Raising a lower bound with T1 and T2 operators, a few at a time: one N–S σ and one π bond and one lone pair of thiazyl fluoride

Thiazyl fluoride (FNS, SMILES N#SF). Bond lengths in Å: N–S 1.42. We keep 6 electrons in 5 localized RHF/cc-pVDZ orbitals, and freeze the other 26. Filled in the mean field: 1 = σ(N–S), 2 = sp(N), 3 = π(N–S). Empty: 4 = π*(N–S), 5 = σ*(N–S).

Let a_p and b_p remove an up and a down electron from orbital p, and E_pq = a_p†a_q + b_p†b_q. Then H = Σ h_pq E_pq + ½ Σ (pq|rs) (E_pq E_rs − δ_qr E_ps) is defined by these rounded integrals, with h_pq = h_qp and (pq|rs) = (qp|rs) = (rs|pq). Any others are set to zero. That can drop small repulsion integrals. With that and the rounding, this H is only a model of the active space. Energies are in millihartree.
h11 = −3956, h22 = −3235, h33 = −2763, h44 = −2723, h55 = −2385, h12 = −215, h15 = −390, h25 = −53, h34 = −456
(11|11) = 813, (11|22) = 494, (11|33) = 522, (11|44) = 533, (11|55) = 622, (22|22) = 769, (22|33) = 397, (22|44) = 539, (22|55) = 457, (33|33) = 461, (33|44) = 450, (33|55) = 459, (44|44) = 528, (44|55) = 482, (55|55) = 547
(12|12) = 12, (13|13) = 62, (14|14) = 28, (15|15) = 130, (23|23) = 26, (24|24) = 76, (25|25) = 30, (34|34) = 127, (35|35) = 30, (45|45) = 32
(11|12) = −2, (11|15) = 100, (11|25) = 42, (11|34) = 81, (22|12) = 14, (22|15) = 128, (22|25) = −57, (22|34) = 174, (33|15) = 13, (33|25) = 28, (33|34) = 10, (44|12) = 16, (44|15) = 85, (44|25) = 8, (44|34) = 96, (55|15) = 66, (55|25) = 27, (55|34) = 46
(12|15) = 21, (12|25) = 5, (12|34) = 21, (13|14) = 22, (13|23) = 15, (13|24) = 34, (13|35) = −12, (13|45) = 38, (14|23) = 18, (14|24) = 26, (14|35) = 19, (14|45) = 19, (15|25) = −12, (15|34) = 96, (23|24) = 43, (23|35) = 8, (23|45) = 10, (24|35) = 4, (24|45) = 22, (25|34) = −17, (35|45) = −2

E₀ is the lowest energy of this finite-basis H for 6 electrons with total spin 0. ⟨H⟩ is linear in the moments γ_pq = ⟨E_pq⟩ and Γ(pq|rs) = ⟨E_pq E_rs⟩ − δ_qr γ_ps, the spin-free one- and two-electron reduced density matrices (RDMs). As H is real, we can take the state to be real, with γ_pq = γ_qp and Γ(pq|rs) = Γ(rs|pq) = Γ(qp|sr). Minimizing ⟨H⟩ over all values of the moments that meet a chosen set of necessary conditions is a semidefinite program, and gives a lower bound (the variational 2-RDM method, or bootstrap).

Our operators are the excitations E_pq, the triplet excitations M_pq = √6 b_p†a_q, the singlet pairs S_pq = b_q a_p + b_p a_q, the triplet pairs T_pq = √6 a_q a_p, the hole pairs S† and T†, and c_p = √2 a_p and c†. The square roots only clear fractions. Averaging a state over all directions of its spin leaves γ and Γ unchanged, so we always do so, for trial states too. Then γ and Γ determine the averages of our operators' products, through ⟨a_p†a_q⟩ = γ_pq/2, ⟨a_p†b_r†b_s a_q⟩ = [2Γ(pq|rs) + Γ(ps|rq)]/6 and ⟨a_p†a_r†a_s a_q⟩ = [Γ(pq|rs) − Γ(ps|rq)]/6, and the same with a and b exchanged.

The N-representability conditions that we impose are:
- Sum rules, two for the number of electrons and one for the total spin: Σ γ_pp = 6, Σ_r Γ(pq|rr) = 5γ_pq and Σ_r Γ(pr|rq) = −γ_pq.
- The square O†O has ⟨O†O⟩ ≥ 0 for every real combination O of the operators in a chosen basis, so that their moment matrix ⟨A†B⟩ is positive semidefinite. It has a block for each type of operator, and the constant 1 counts as type E. Complete blocks give the P (S, T), Q (S†, T†) and G (E, M) conditions.

For a cubic operator O, the three-body terms cancel in the anticommutator {O†, O} = O†O + OO†, which we take as its square. So ⟨{O†, O}⟩ ≥ 0 is one more condition on the same moments (Erdahl). Cubic operators in the basis get blocks of their own, with entries ⟨{A†, B}⟩. The blocks Ec and Ma hold the products E_pq c_r (spin 1/2) and M_pq a_r (spin 3/2), and if complete they give the T2 condition. Sc and Ta hold S_pq c_r (spin 1/2) and T_pq a_r (spin 3/2), and give T1. Not all are independent, as S_pq c_r + S_qr c_p + S_rp c_q = 0.

This H is small enough to diagonalize, so we do that first. To make a trial state, we take the main kets of the exact lowest state, and optimize and round their amplitudes. This trial state, which we don't normalize, gives an upper bound. In its kets, pq creates the singlet pair a_p†b_q† + a_q†b_p†, and pp creates a_p†b_p†.
ψ = 1000|11 22 33⟩ − 156|11 22 44⟩ − 70|11 33 44⟩ − 48|22 33 55⟩ + 35|11 22 34⟩ − 34|15 22 34⟩ − 20|11 22 55⟩ + 19|11 25 34⟩ + 18|13 22 45⟩ − 16|11 33 55⟩ + 13|22 44 55⟩ − 11|12 33 55⟩ − 10|22 33 44⟩ + 9|11 25 33⟩ + 9|15 22 44⟩ − 7|15 22 33⟩ − 6|11 25 44⟩ + 5|11 44 55⟩ − 5|15 33 44⟩ + 4|12 33 44⟩ + 4|12 44 55⟩ + 3|33 44 55⟩ − 2|11 34 55⟩
Its energy is U ≈ −12463.774, and its correlation energy, counted from its first ket, is 51. The orbitals hold 1.99, 1.99, 1.94, 0.07 and 0.02 electrons, each rounded separately. By the gap we mean U minus the lower bound, and by a gain or loss a rise or fall of the lower bound. We also use E₀ to judge our progress and decide when to stop.

We start with every linear and quadratic operator in the basis. The bound is then −12465.613.

At each step we look for single operators or small groups that would rule out the current minimizer, and shortlist them, mainly by cheap estimates that use ψ. We try each candidate by solving again, and keep the one that raises the bound most per operator. Those that we show or work through are picked afterwards: the winner, and a sample that favours large gains and violations. Choices are made before rounding, and ties or very near ties are broken arbitrarily. Gains, losses and computed bounds follow from the rounded gaps, so a very small gain or loss shows as zero. Moments, matrix entries, weights and other diagnostics are each rounded from unrounded values, so they can disagree in the last digits, or show as zero when small. Numbers are computed in floating point unless they are called proved. Proved bounds are rounded outwards, and the windows between them come from the printed numbers, as do percentages. By the minimizer we mean the optimal moments, taken near their analytic centre if they aren't unique.

The dual solution is a certificate: it writes ⟨H⟩ as the bound plus nonnegative terms, such as weighted squares. A term's slack is its value in ψ, so the slacks add up to the gap and show where the bound, or ψ, falls short. In a tight certificate, an operator's square can therefore have a large weight only if the operator nearly annihilates ψ. A certificate's split into squares isn't unique, so squares that we quote in different places can come from different splits.

Step 1. The gap is 1.839. We try 25 candidates, and show 7.
Terms with most slack, taking at most one from each block: the square of E15 + 0.87 E34 + 0.23 E43 − 0.16 E25 + … with weight 214 has 0.46; the square of M45 + 0.67 M35 − 0.37 M14 − 0.33 M24 + … with weight 14 has 0.15.
Gains from some candidates: M11a3, M31a2, M31a5 and M41a5 → 0.099; M11a3, M31a2 and M41a5 → 0.064; M23a4, M31a3, M31a4 and M44a5 → 0.114; M31a2 and M41a5 → 0.021; M31a3, M31a4 and M33a5 → 0.009; S12c5, S33c5, S34c2 and S35c4 → 0.053; S24c1 and S35c1 → 0.013.
A larger group can help where its members can't. So when progress is slow, we may also add many of a block's operators at once, and repeatedly drop those that the certificate needs least. Of the groups along the way that are small enough for one step (never over 14) and keep over 15% of the gain that the pruning starts with, we take the one that gains most per operator. Blocks that are hardly violated or lack fewer than four operators are left out. A dash means that the operators added gain too little to be worth pruning, or that pruning left no such group. In block Ec the pruning starts from only 64 of the missing operators.
block | lowest eigenvalue if complete | missing operators | gain from all | group left by pruning | its gain | per operator
Ec | −0.013 | 125 | 1.773 | E11c5, E14c3, E25c1, E25c2, E33c5, E35c3, E41c4, E43c1, E43c2, E43c5, E44c1, E44c5, E45c3, E51c1 | 0.231 | 0.017
Ma | −0.016 | 50 | 1.339 | M13a4, M31a4, M32a4, M33a5, M41a3, M43a5, M44a5 | 0.395 | 0.056
Sc | −0.018 | 50 | 1.027 | S22c1, S33c1, S34c5, S44c1, S44c2, S44c5, S55c1 | 0.404 | 0.058
We keep S22c1, S33c1, S34c5, S44c1, S44c2, S44c5 and S55c1.

Step 2. The gap is 1.435. We try 24 candidates.
As a check, we then solve for each operator not yet in block Sc, with these gains: S11c2 → 0.013; S11c3 → 0.000; S11c4 → 0.000; S11c5 → 0.028; S12c3 → 0.000; S12c4 → 0.000; S12c5 → 0.015; S13c2 → 0.000; S13c4 → 0.038; S13c5 → 0.000; S14c2 → 0.000; S14c3 → 0.028; S14c5 → 0.000; S15c2 → 0.009; S15c3 → 0.000; S15c4 → 0.000; S22c3 → 0.000; S22c4 → 0.000; S22c5 → 0.002; S23c1 → 0.000; S23c4 → 0.000; S23c5 → 0.000; S24c1 → 0.000; S24c3 → 0.019; S24c5 → 0.000; S25c1 → 0.002; S25c3 → 0.000; S25c4 → 0.000; S33c2 → 0.008; S33c4 → 0.000; S33c5 → 0.117; S34c1 → 0.073; S34c2 → 0.016; S35c1 → 0.000; S35c2 → 0.000; S35c4 → 0.062; S44c3 → 0.000; S45c1 → 0.000; S45c2 → 0.000; S45c3 → 0.062; S55c2 → 0.014; S55c3 → 0.000; S55c4 → 0.000.
The best of these is also the best of our candidates. We keep S33c5, which takes three electrons from π(N–S) and σ*(N–S). Since S33c5 takes an electron from the nearly empty σ*(N–S), and its adjoint puts an electron into the nearly full π(N–S), both nearly annihilate ψ, and its square averages to only 0.21 there. The new certificate has S33c5 in the square of S34c5 − 0.73 S44c1 − 0.38 S55c1 − 0.17 S33c5 − 0.08 S33c1 + …, with weight 42, and its cross terms with S33c5 supply 4.5 of the coefficient 26 of Γ(15|33) in ⟨H⟩.

If a square averages to −v at the minimizer, forcing it up to zero should raise the bound by about kv²/2, where k is its stiffness. A new operator often gains more than that, since it allows other squares too. One extra solve gives the stiffness of every square: 1/k = gᵀ(∇²Φ)⁻¹g, where g is the gradient of that average with respect to the independent moments, and Φ = −μ Σ log det is the interior-point solver's barrier, summed over the blocks and scalar inequalities, at the central path's point with μ = gap/200.

Step 3. The gap is 1.318. We try 33 candidates, and show 7.
Terms with most slack: the square of E15 + 0.51 E34 + 0.17 E43 − 0.17 E25 + … with weight 389 has 0.34; the square of S34c5 − 0.73 S44c1 − 0.54 S55c1 − 0.16 S33c5 + … with weight 42 has 0.11.
(a) The minimizer has Γ(14|41) = −0.072 (−0.068 in ψ; coefficient 28 in ⟨H⟩, counting every term with this moment) and Γ(44|44) = 0.061 (0.057 in ψ). For A = M11a5, B = M44a5 and C = M43a5,
⟨{A†, A}⟩ = 3γ11 − 3Γ(11|11) − Γ(11|55) − 2Γ(15|51) = 0.0048
⟨{A†, B}⟩ = −Γ(11|44) − 2Γ(14|41) = 0.0091, ⟨{B†, B}⟩ = 3γ44 − 3Γ(44|44) − Γ(44|55) − 2Γ(45|54) = 0.0223
⟨{A†, C}⟩ = −Γ(11|34) − 2Γ(13|41) = 0.0003, ⟨{B†, C}⟩ = −3Γ(34|44) + Γ(34|55) − Γ(35|54) = 0.0400, ⟨{C†, C}⟩ = 3γ44 − 2Γ(33|44) + Γ(33|55) − Γ(34|43) − Γ(35|53) − 2Γ(44|55) − Γ(45|54) = 0.164
So O = A − 0.7B + 0.2C has ⟨{O†, O}⟩ = −0.0015, against 0.0035 in ψ.
Adding M11a5, M43a5 and M44a5 would give the enlarged matrix the lowest eigenvalue −0.0011, whose eigenvector's square has stiffness 5400, which suggests a gain of 0.003. They gain 0.003, though none of them helps alone.
(b) The minimizer has γ55 = 0.0183 (0.0165 in ψ) and Γ(15|52) = −0.0094 (−0.0082 in ψ; coefficient −24 in ⟨H⟩). For A = S11c5, B = S25c1, C = S22c5 and D = S44c5,
⟨{A†, A}⟩ = 8 − 8γ11 − 4γ55 + 4Γ(11|11) + 4Γ(11|55) = 0.0123
⟨{A†, B}⟩ = 2γ12 − 2Γ(11|12) − 2Γ(12|55) − 2Γ(15|52) = 0.00840, ⟨{B†, B}⟩ = 4 − 2γ11 − 2γ22 − 2γ55 + Γ(11|22) + Γ(11|55) + 2Γ(22|55) + 2Γ(25|52) = 0.0170
⟨{A†, C}⟩ = 4Γ(12|12) = 0.0102, ⟨{B†, C}⟩ = 2γ12 − 2Γ(12|22) + 2Γ(15|52) = −0.0212, ⟨{C†, C}⟩ = 8 − 8γ22 − 4γ55 + 4Γ(22|22) + 4Γ(22|55) = 0.0893
⟨{A†, D}⟩ = 4Γ(14|14) = −0.023, ⟨{B†, D}⟩ = −2Γ(14|24) = 0.043, ⟨{C†, D}⟩ = 4Γ(24|24) = −0.526, ⟨{D†, D}⟩ = 8 − 8γ44 − 4γ55 + 4Γ(44|44) + 4Γ(44|55) = 7.65
So O = A − B − 0.5C − 0.03D has ⟨{O†, O}⟩ = −0.0015, against 0.0086 in ψ.
Adding S11c5, S22c5 and S25c1 would give eigenvalue −0.0047 and stiffness 7400, so we expect 0.082. They gain 0.093, and separately they gain 0.021, 0.004 and 0.005.
Gains from other candidates: M11a5, M41a4 and M44a5 → 0.001; S12c5 → 0.025; S12c5 and S35c4 → 0.054; S23c4 → 0.005; S35c4 → 0.030.
We keep S11c5, S22c5 and S25c1. To see why S22c5 and S44c5 go together, note that (S22c5)†|11 33 44⟩ = (S44c5)†|11 22 33⟩. These kets have amplitudes −70 and 1000 in ψ, so they cancel in the adjoint of S22c5 + 0.07 S44c5. Its square averages to 0.055 in ψ, against 0.093 for S22c5 alone. The new certificate has S22c5 in the square of S55c1 + 0.98 S11c5 + 0.9 S34c5 − 0.44 S22c5 − 0.31 S33c5 + …, with weight 6.7, and its cross terms with S22c5 supply 7.5 of the coefficient 26 of Γ(23|23) in ⟨H⟩.

Step 4. The gap is 1.225. We try 34 candidates, and show 9.
The minimizer has Γ(11|44) = 0.133 (0.128 in ψ) and Γ(11|34) = 0.1165 (0.1132 in ψ; coefficient 162 in ⟨H⟩). For A = M41a5, B = M31a5, C = M31a2 and D = M53a5,
⟨{A†, A}⟩ = 3γ44 − 2Γ(11|44) + Γ(11|55) − Γ(14|41) − Γ(15|51) − 2Γ(44|55) − Γ(45|54) = 0.00519
⟨{A†, B}⟩ = 3γ34 − 2Γ(11|34) − Γ(13|41) − 2Γ(34|55) − Γ(35|54) = −0.00145, ⟨{B†, B}⟩ = 3γ33 − 2Γ(11|33) + Γ(11|55) − Γ(13|31) − Γ(15|51) − 2Γ(33|55) − Γ(35|53) = 0.0059
⟨{A†, C}⟩ = −Γ(23|45) − 2Γ(25|43) = 0.0224, ⟨{B†, C}⟩ = Γ(11|25) − Γ(12|51) − Γ(23|35) − 2Γ(25|33) = 0.0134, ⟨{C†, C}⟩ = 3γ33 + Γ(11|22) − 2Γ(11|33) − Γ(12|21) − Γ(13|31) − 2Γ(22|33) − Γ(23|32) = 0.162
⟨{A†, D}⟩ = −2Γ(13|54) − Γ(14|53) = 0.0063, ⟨{B†, D}⟩ = −3Γ(13|53) = −0.0004, ⟨{C†, D}⟩ = 0, ⟨{D†, D}⟩ = 3γ55 − Γ(33|55) − 2Γ(35|53) − 3Γ(55|55) = 0.042
So O = A + 0.6B − 0.2C − 0.1D has ⟨{O†, O}⟩ = −0.00091, against 0.0043 in ψ.
Adding M31a2, M31a5, M41a5 and M53a5 would give eigenvalue −0.00071 and stiffness 9100, so we expect 0.002. They gain 0.002.
Other candidates:
add | lowest eigenvector of the enlarged matrix | eigenvalue −v | eigenvector's square in ψ | k | kv²/2 | gain
M31a2, M31a5, M41a5, M51a4 | 0.9 M41a5 + 0.4 M31a5 − 0.1 M31a2 + 0.1 M51a4 | −0.0021 | 0.0019 | 8500 | 0.019 | 0.019
S11c2, S13c4, S35c4, S55c2 | 0.7 S35c4 − 0.4 S34c5 + 0.4 S44c1 − 0.2 S13c4 + … | −0.0042 | 0.0015 | 7300 | 0.064 | 0.142
S12c5, S13c4, S35c4 | 0.7 S35c4 − 0.4 S34c5 + 0.3 S44c1 − 0.3 S12c5 + … | −0.0038 | 0.0026 | 3800 | 0.027 | 0.074
S12c5, S35c4 | 0.7 S35c4 − 0.4 S12c5 − 0.4 S34c5 + 0.3 S11c5 + … | −0.0032 | 0.0023 | 3900 | 0.020 | 0.039
S13c4 | 0.6 S55c1 + 0.4 S11c5 + 0.3 S34c5 + 0.3 S13c4 + … | −0.0012 | 0.0024 | 18000 | 0.013 | 0.024
S13c5, S24c1, S35c1, S45c1 | S35c1 − 0.2 S13c5 + 0.1 S24c1 − 0.1 S45c1 | −0.0010 | 0.0020 | 13000 | 0.007 | 0.007
S14c3 | 0.6 S11c5 − 0.6 S25c1 − 0.3 S55c1 − 0.1 S14c3 + … | −0.00034 | 0.0022 | 37000 | 0.002 | 0.004
S45c3 | 0.8 S34c5 + 0.5 S45c3 − 0.3 S44c1 − 0.2 S11c5 + … | −0.00091 | 0.00083 | 35000 | 0.014 | 0.020
We keep S11c2, S13c4, S35c4 and S55c2.

Step 5. The gap is 1.083. We try 28 candidates, and show 7.
Gains from some candidates: M11a3 and M43a4 → 0.002; S12c5 → 0.016; S12c5, S33c2 and S34c2 → 0.042; S14c5, S45c1 and S45c2 → 0.000; S15c2 → 0.016; S23c4 and S33c2 → 0.010; S24c3 → 0.011.
We again add many operators at once and prune them. In block Ec the pruning starts from only 64 of the missing operators.
block | lowest eigenvalue if complete | missing operators | gain from all | group left by pruning | its gain | per operator
Ec | −0.0039 | 125 | 1.017 | – | – | –
Ma | −0.0038 | 50 | 0.600 | M11a3, M12a3, M21a3, M21a4, M22a3, M23a5, M24a5, M31a2, M41a5, M43a4, M51a4 | 0.159 | 0.014
Sc | −0.0032 | 35 | 0.271 | S12c5, S24c3, S34c1 | 0.056 | 0.019
We keep S12c5, S24c3 and S34c1.

Step 6. The gap is 1.027. We try 15 candidates, and show 6.
Slack in each block or other part of the certificate, leaving out any that rounds to zero: E 0.49, M 0.09, S† 0.09, T† 0.21, Sc 0.15.
Gains from some candidates: M11a3, M12a3, M22a3 and M53a5 → 0.005; M11a3 and M43a4 → 0.001; M11a5, M12a5, M22a5, M43a5 and M44a5 → 0.028; S14c5, S24c1, S25c4, S35c1 and S45c1 → 0.003; S23c4 → 0.003; S33c2 → 0.003.
We again add many operators at once and prune them. In block Ec the pruning starts from only 64 of the missing operators.
block | lowest eigenvalue if complete | missing operators | gain from all | group left by pruning | its gain | per operator
Ec | −0.0038 | 125 | 0.961 | – | – | –
Ma | −0.0037 | 50 | 0.545 | M11a3, M12a3, M21a4, M22a3, M23a5, M24a5, M31a2, M41a5, M43a4, M51a4 | 0.160 | 0.016
Sc | −0.0027 | 32 | 0.215 | S11c3, S14c5, S22c3, S22c4, S23c1, S24c1, S24c5, S25c4, S33c2, S34c2, S55c3 | 0.090 | 0.0082
We keep M11a3, M12a3, M21a4, M22a3, M23a5, M24a5, M31a2, M41a5, M43a4 and M51a4.

Step 7. The gap is 0.867. We try 25 candidates, and show 5.
Gains from some candidates: M14a5, M21a3 and M32a5 → 0.049; M21a3 → 0.008; M21a3 and M32a5 → 0.027; M21a3 and M42a5 → 0.022; S33c2 → 0.018.
We again add many operators at once and prune them. In block Ec the pruning starts from only 64 of the missing operators.
block | lowest eigenvalue if complete | missing operators | gain from all | group left by pruning | its gain | per operator
Ec | −0.0033 | 125 | 0.801 | – | – | –
Ma | −0.0024 | 40 | 0.385 | M11a4, M12a4, M13a5, M21a3, M32a5, M33a4, M41a2, M51a3, M52a3, M52a4 | 0.185 | 0.019
Sc | −0.0021 | 32 | 0.108 | S23c4, S33c2 | 0.036 | 0.018
We keep M11a4, M12a4, M13a5, M21a3, M32a5, M33a4, M41a2, M51a3, M52a3 and M52a4.

At step 3 we also tried adding many operators at once and pruning them. Along the way we also measured S35c4 and S55c2 together, which would have gained 0.072. That is more per operator than our choice, but we passed them over for gaining too little in all. With 38 operators added, the bound is −12464.456 and the gap is 0.682. We stop here to keep the program small.

To judge what completing one block would gain, we can add up kv²/2 over the negative eigenvectors that it would have at the last minimizer:
block | lowest eigenvalue | Σ kv²/2 | gain
Ec | −0.0028 | 1.1 | 0.618
Ma | −0.0016 | 0.19 | 0.200
Sc | −0.0010 | 0.035 | 0.084
Ta | 0 | 0 | 0.000
Completing every cubic block would leave a gap of 0.061.

The sum-of-squares certificate for the conditions that we chose, rounded to rational numbers and verified in exact arithmetic, proves E₀ ≥ −12464.457. These are some of its main squares:
weight | operator | slack
444 | E15 + 0.38 E34 + 0.15 E43 + 0.1 E22 + … | 0.23
83 | M22a3 − 0.76 M43a4 + 0.32 M33a4 − 0.32 M21a4 + … | 0.02
64 | M12a4 + 0.6 M21a4 − 0.36 M11a3 − 0.35 M33a4 + … | 0.06
60 | S35c4 − 0.35 S55c1 + 0.28 S11c5 − 0.2 S12c5 + … | 0.03
31 | M33a4 − 0.93 M11a4 − 0.67 M11a3 − 0.47 M13a5 + … | 0.04
30 | S34c5 − 0.7 S55c1 − 0.65 S44c1 + 0.5 S11c5 + … | 0.04
Note that E15|15 22 34⟩ = 2 E43|11 22 33⟩ and E15|13 22 45⟩ = −E43|11 22 33⟩. In ψ, |15 22 34⟩, |13 22 45⟩ and |11 22 33⟩ have amplitudes −34, 18 and 1000, so they cancel in E15 + 0.086 E43. Its square averages to 0.0056 in ψ, against 0.020 for E15 alone.
Since S34c5 takes an electron from the nearly empty σ*(N–S), and its adjoint puts an electron into the nearly full π(N–S), both nearly annihilate ψ, and its square averages to only 0.043 there.

With the trial state, we have proved −12464.457 ≤ E₀ ≤ −12463.774, a window of 0.683, or 1.3% of ψ's correlation energy. Our earlier diagonalization gave E₀ ≈ −12463.805, so the lower bound is off by 0.652 and the upper by 0.031.